The order of the low levels of BeH₃⁵⁺ (60° rhombus, R = 1.25 bohr)

Two electrons move in the continuum around fixed nuclei: H(1), Be, H(2) and H(3) go round a rhombus of side R, whose angle at H(1) is 60°, where R = 1.25. In atomic units Ĥ = h₁ + h₂ + 1/r₁₂, with h = −∇²/2 − 1/r_H(1) − 4/r_Be − 1/r_H(2) − 1/r_H(3). Energies omit the nuclear repulsion, 2·1/1.25 + 3·4/1.25 + 1/2.165 ≈ 11.662. The point group is C2v, with H(1) at (0, 1.08, −0.27), Be at (0, 0, 0.36), H(2) at (0, −1.08, −0.27) and H(3) at (0, 0, −0.89). Levels are numbered 1¹A₁, 2¹A₁, … in each sector. How much of their order can be proved?

Bounds are rounded outwards (lower ones down, upper ones up). Gaps come from the printed numbers.

The states of h below −1.12 are counted by the eigenvalues above 1 of its Birman–Schwinger kernel. Expanding that in 2024 Sturmians, with a bound on the rest, shows that eigenvalue number 31 is at most 0.963, so there are only 30: 13×a₁ + 7×b₂ + 7×b₁ + 3×a₂. Gaussian orbitals |i⟩ approximate those, and 4×a₁ + 2×b₂ + b₁ more allow for correlation. Bounds on their residuals prove h ≥ Σ eᵢ|i⟩⟨i| − 1.12(1 − P), where P projects on all 37. These are the main ones used below, with their radius about the centre of charge, their mean inverse distance from each kind of centre (which shows where they sit) and their e:

orbital | √⟨r²⟩ | ⟨1/r_H(1)⟩ | ⟨1/r_Be⟩ | ⟨1/r_H(3)⟩ | e
1a₁ | 0.549 | 0.81 | 3.98 | 0.82 | −10.418
2a₁ | 1.05 | 0.94 | 1.15 | 1.44 | −5.024
1b₂ | 1.16 | 1.06 | 1.06 | 0.78 | −4.591
1b₁ | 1.17 | 0.71 | 1.12 | 0.75 | −4.038
3a₁ | 1.5 | 0.68 | 1.10 | 0.60 | −3.718
4a₁ | 1.6 | 0.79 | 0.76 | 0.98 | −2.916
2b₂ | 1.7 | 0.74 | 0.78 | 0.69 | −2.739
5a₁ | 1.8 | 0.65 | 0.76 | 0.70 | −2.555

Without repulsion a configuration has its bare energy, the sum of its e. A state with an electron outside P is only known to lie above −10.418 − 1.12 = −11.538, a ceiling on every bound from these orbitals. Bazley's projection restores part of the repulsion: by Cauchy–Schwarz, 1/r₁₂ is at least the operator that is (Q r₁₂ Q)⁻¹ on a set Q of configurations and 0 elsewhere, so that replacement lowers every level. Here Q holds all 1369 products, and the true Ĥ in the same space gives upper bounds (48 s). Each gap is relative to the level's distance below the one-electron ion at −10.416.

level | leading configuration (uncertified) | its bare energy | lower | upper | gap
1¹A₁ | (1a₁)² 98% | −10.418 − 10.418 = −20.836 | −18.707 | −18.487 | 2.7%
1³A₁ | 1a₁ 2a₁ 98% | −10.418 − 5.024 = −15.442 | −14.564 | −14.544 | 0.48%
2¹A₁ | 1a₁ 2a₁ 96% | −10.418 − 5.024 = −15.442 | −14.428 | −14.360 | 1.7%
1³B₂ | 1a₁ 1b₂ 98% | −10.418 − 4.591 = −15.009 | −14.108 | −14.084 | 0.65%
1¹B₂ | 1a₁ 1b₂ 96% | −10.418 − 4.591 = −15.009 | −14.028 | −13.981 | 1.3%
1³B₁ | 1a₁ 1b₁ 97% | −10.418 − 4.038 = −14.456 | −13.532 | −13.505 | 0.87%
1¹B₁ | 1a₁ 1b₁ 95% | −10.418 − 4.038 = −14.456 | −13.448 | −13.391 | 1.9%
2³A₁ | 1a₁ 3a₁ 97% | −10.418 − 3.718 = −14.136 | −13.308 | −13.287 | 0.73%
3¹A₁ | 1a₁ 3a₁ 92% | −10.418 − 3.718 = −14.136 | −13.217 | −13.161 | 2.0%
3³A₁ | 1a₁ 4a₁ 96% | −10.418 − 2.916 = −13.334 | −12.655 | −12.625 | 1.4%
4¹A₁ | 1a₁ 4a₁ 93% | −10.418 − 2.916 = −13.334 | −12.634 | −12.594 | 1.8%
2³B₂ | 1a₁ 2b₂ 95% | −10.418 − 2.739 = −13.157 | −12.483 | −12.453 | 1.5%
2¹B₂ | 1a₁ 2b₂ 92% | −10.418 − 2.739 = −13.157 | −12.459 | −12.416 | 2.2%
4³A₁ | 1a₁ 5a₁ 88% | −10.418 − 2.555 = −12.973 | −12.373 | −12.348 | 1.3%

The same calculation puts every other level at −12.330 or above, so exactly 7·1 + 7·3 = 28 states lie lower, counting each level's spin and spatial degeneracy. The proved order is 1¹A₁ < 1³A₁ < 2¹A₁ < 1³B₂ < 1¹B₂ < 1³B₁ < 1¹B₁ < 2³A₁ < 3¹A₁ < {3³A₁, 4¹A₁} < {2³B₂, 2¹B₂} < 4³A₁, with overlapping enclosures in braces.

Separate Temple–Lehmann bounds with correlated Gaussians narrow 1¹A₁ to [−18.5004437, −18.5003998], 1³A₁ to [−14.546829, −14.546645], 2¹A₁ to [−14.37002, −14.36931] and 1³B₂ to [−14.087472, −14.087347].

Where one configuration makes up at least half of both a triplet and a singlet of the same symmetry, the best of these enclosures test Hund's rule. The means are those of the pure configuration in each spin:

configuration | levels | ⟨r₁₂⟩ | ⟨1/r₁₂⟩ | singlet − triplet | lower level
1a₁ 2a₁ | 1³A₁, 2¹A₁ | 1.25, 1.18 | 0.926, 1.14 | [0.176625, 0.177519] | triplet
1a₁ 1b₂ | 1³B₂, 1¹B₂ | 1.22, 1.15 | 0.960, 1.11 | [0.059347, 0.106472] | triplet
1a₁ 1b₁ | 1³B₁, 1¹B₁ | 1.19, 1.11 | 0.997, 1.17 | [0.057, 0.141] | triplet
1a₁ 3a₁ | 2³A₁, 3¹A₁ | 1.33, 1.29 | 0.885, 1.07 | [0.070, 0.147] | triplet
1a₁ 4a₁ | 3³A₁, 4¹A₁ | 1.62, 1.60 | 0.730, 0.770 | [−0.009, 0.061] | undecided
1a₁ 2b₂ | 2³B₂, 2¹B₂ | 1.65, 1.64 | 0.734, 0.793 | [−0.006, 0.067] | undecided